A renormalized lower bound for a spin-½ chain with XYY, ZX, X and Z terms

Each site n ∈ ℤ has a spin ½, with Pauli matrices Xₙ, Yₙ, Zₙ, and

H = Σₙ [XₙYₙ₊₁Yₙ₊₂ + ZₙXₙ₊₁ + 2 Xₙ + 0.5 Zₙ].

Bound the ground-state energy per site, e, by consistent marginals that a matrix-product tensor compresses.

Bounds are rounded outwards (lower ones down, upper ones up). Gaps come from the printed numbers.

Take the matrix-product state with A(↑) = [[3, 1], [−1, −1]] and A(↓) = [[−2, 1], [−1, −1]]. On the entries 11, 12, 22 of a symmetric M, its transfer map M → ΣAMAᵀ is [[13, 2, 2], [−1, −3, −2], [2, 4, 2]], with leading eigenvalue 13.14. Contracting with the left and right fixed points [[0.869, 0.070], [0.070, 0.131]] and [[0.869, −0.070], [−0.070, 0.131]] (shown rounded) gives ⟨XₙYₙ₊₁Yₙ₊₂⟩ = −0.25927, ⟨ZₙXₙ₊₁⟩ = −0.34118, ⟨Xₙ⟩ = −0.88436 and ⟨Zₙ⟩ = 0.26024, so e ≤ −2.2390. Bond dimension χ = 16 gives e ≤ −2.241574. The best product state found has −2.055722, which puts the correlation energy at about 0.185852. Gaps to −2.241574, in brackets below, are fractions of that.

Minimizing the energy over density matrices of a window whose left and right marginals agree gives e ≥ −2.304 on 3 sites (34%), −2.2493 on 4 (4.2%), −2.241622 on 5 (0.026%), −2.241609 on 6 (0.019%) and −2.241609 on 7 (0.019%), the last in 2 s.

Beyond six sites, keep only ω = (1⊗W⊗1)ρ(1⊗W⊗1)ᵀ, of side 4χ², where W sends the inner spins to the product of their matrices: ↑↑ → [[8, 2], [−2, 0]], ↑↓ → [[−7, 2], [3, 0]], ↓↑ → [[−7, −3], [−2, 0]], ↓↓ → [[3, −3], [3, 0]], and so on. If R and L multiply in one more spin's matrix on the right and on the left, the next length's ω′ ⪰ 0 has tr_right ω′ = (1⊗R)ω(1⊗R)ᵀ and tr_left ω′ = (L⊗1)ω(L⊗1)ᵀ. The true state meets all these conditions whatever the tensor, so each entry below is a lower bound on e. A column ends when it stalls, closes the gap or grows costly.

sites | side of ρ | the tensor above | a χ = 3 tensor with energy −2.24145 | a χ = 4 tensor with energy −2.241559
8 | 256 | −2.241583 (0.0048%), 0.2 s | −2.241578 (0.0022%), 0.7 s | −2.241578 (0.0022%), 4 s
12 | 4096 | −2.241582 (0.0043%), 0.4 s | −2.241578 (0.0022%), 2 s | −2.241576 (0.0011%), 16 s
16 | 65536 | −2.241582 (0.0043%), 0.6 s | −2.241578 (0.0022%), 4 s | not run

Compression leaves a gap of 0.000002 at best in this table, 18 times smaller than the 0.000035 of seven full sites. A random χ = 2 tensor gives −2.241590 (0.0086%) on 12 sites. Altogether −2.241576 ≤ e ≤ −2.241574. The lower bound comes from the table's entry for 12 sites and χ = 4, and the upper from the state with χ = 16, by separate certificates that are not printed.

uncertified mean | optimum on 12 sites, χ = 4 | a trial state of large χ
XₙYₙ₊₁Yₙ₊₂ | −0.2809 | −0.2808
ZₙXₙ₊₁ | −0.3505 | −0.3505
Xₙ | −0.8697 | −0.8697
Zₙ | 0.2584 | 0.2584